The saturation field of a Heisenberg magnet on a graph of five sites and seven bonds

Site i has spin sᵢ and spin vector Sᵢ (ħ = 1). When −BΣᵢ Sᵢᶻ is added, the fully polarized state is a ground state exactly when B ≥ B*. Enclose B* for
  (a) H = 3S₁·S₂ + 3S₁·S₃ + 2S₁·S₄ + 3S₂·S₃ + 2S₂·S₄ + 2S₃·S₄ + 3S₄·S₅, with all spins 1/2
  (b) H = 2S₁·S₂ + 2S₁·S₃ + 2S₁·S₄ + 2S₂·S₃ + 2S₂·S₄ + 2S₃·S₄ + 3S₄·S₅, with all spins 1
  (c) H = S₁·S₂ + S₁·S₃ + 2S₁·S₄ + S₂·S₃ + S₂·S₄ + 2S₃·S₄ + 2S₄·S₅, with spin 1 on sites 1, 2, 3 and 5; 1/2 on site 4

Bounds are rounded outwards (lower ones down, upper ones up). Percentages come from the rounded numbers as printed.

(a) Put nᵢ = sᵢ − Sᵢᶻ ≥ 0 and let J be the couplings. Counted from the polarized state, the energy is Σ Jnᵢnⱼ + Σ (B − Σⱼ Jsⱼ)nᵢ plus the transverse exchange. With |A|² = A†A, that exchange is the cross part of W/2, where
  W = (1/34)|6S₄⁺ + 17S₅⁺|² + (1/14)|7S₁⁺ + 6S₂⁺ + 6S₃⁺ + 4S₄⁺|² + (1/182)|13S₂⁺ + 6S₃⁺ + 4S₄⁺|² + (1/494)|19S₃⁺ + 4S₄⁺|² + (115/646)|S₄⁺|².
The rest of W is Σ κᵢSᵢ⁻Sᵢ⁺, and Sᵢ⁻Sᵢ⁺ = nᵢ(2sᵢ + 1 − nᵢ) ≤ 2sᵢnᵢ. Both W and Σ Jnᵢnⱼ are nonnegative and can be dropped. So no number of flips lowers the energy once B ≥ Σⱼ Jsⱼ + κᵢsᵢ at every site:
site | Σⱼ Jsⱼ | κᵢ | field
1 | 4 | 7/2 | 23/4
2 | 4 | 18/7 + 13/14 = 7/2 | 23/4
3 | 4 | 18/7 + 18/91 + 19/26 = 7/2 | 23/4
4 | 9/2 | 18/17 + 8/7 + 8/91 + 8/247 + 115/646 = 5/2 | 23/4
5 | 3/2 | 17/2 | 23/4
So B* ≤ 23/4.

One magnon, made by Σ uᵢSᵢ⁻, lowers the energy if B < Σ Jsᵢsⱼ(uᵢ − uⱼ)²/Σ sᵢuᵢ². With u = (−1, −1, −1, 5, −2),
  B* ≥ [(3/2)·6² + (3/4)·7²]/[(3/2)·1² + (1/2)·5² + (1/2)·2²] = 363/64 ≥ 5.6718.

Hence 5.6718 ≤ B* ≤ 5.75, a gap of 1.4% of the lower bound. Numerically (uncertified) B* ≈ 5.6794, so the upper bound has 90% of the slack.

(b) Now
  W = (1/34)|6S₄⁺ + 17S₅⁺|² + (1/22)|11S₁⁺ + 4S₂⁺ + 4S₃⁺ + 4S₄⁺|² + (7/330)|15S₂⁺ + 4S₃⁺ + 4S₄⁺|² + (7/570)|19S₃⁺ + 4S₄⁺|² + (115/646)|S₄⁺|².
It is enough that B reach these fields:
site | Σⱼ Jsⱼ | κᵢ | field
1 | 6 | 11/2 | 23/2
2 | 6 | 8/11 + 105/22 = 11/2 | 23/2
3 | 6 | 8/11 + 56/165 + 133/30 = 11/2 | 23/2
4 | 9 | 18/17 + 8/11 + 56/165 + 56/285 + 115/646 = 5/2 | 23/2
5 | 3 | 17/2 | 23/2
So B* ≤ 23/2.

With u = (−1, −1, −1, 5, −2),
  B* ≥ [6·6² + 3·7²]/[3·1² + 5² + 2²] = 363/32 ≥ 11.3437.

Hence 11.3437 ≤ B* ≤ 11.5, a gap of 1.4% of the lower bound. Numerically B* ≈ 11.3589, so the upper bound has 90% of the slack.

(c) Now
  W = (1/7)|2S₄⁺ + 7S₅⁺|² + (1/5)|5S₁⁺ + S₂⁺ + S₃⁺ + 2S₄⁺|² + (2/15)|S₂⁺ + 6S₃⁺ + 2S₄⁺|² + (1/42)|7S₂⁺ + 2S₄⁺|² + 4|S₂⁺|².
It is enough that B reach these fields:
site | Σⱼ Jsⱼ | κᵢ | field
1 | 3 | 5 | 8
2 | 5/2 | 1/5 + 2/15 + 7/6 + 4 = 11/2 | 8
3 | 3 | 1/5 + 24/5 = 5 | 8
4 | 7 | 4/7 + 4/5 + 8/15 + 2/21 = 2 | 8
5 | 1 | 7 | 8
So B* ≤ 8.

With u = (−1, 0, −1, 6, −1),
  B* ≥ [2·1² + 3·7² + (1/2)·6²]/[3·1² + (1/2)·6²] = 167/21 ≥ 7.9523.

Hence 7.9523 ≤ B* ≤ 8, a gap of 0.60% of the lower bound. Numerically B* ≈ 7.9679, so the upper bound has 67% of the slack.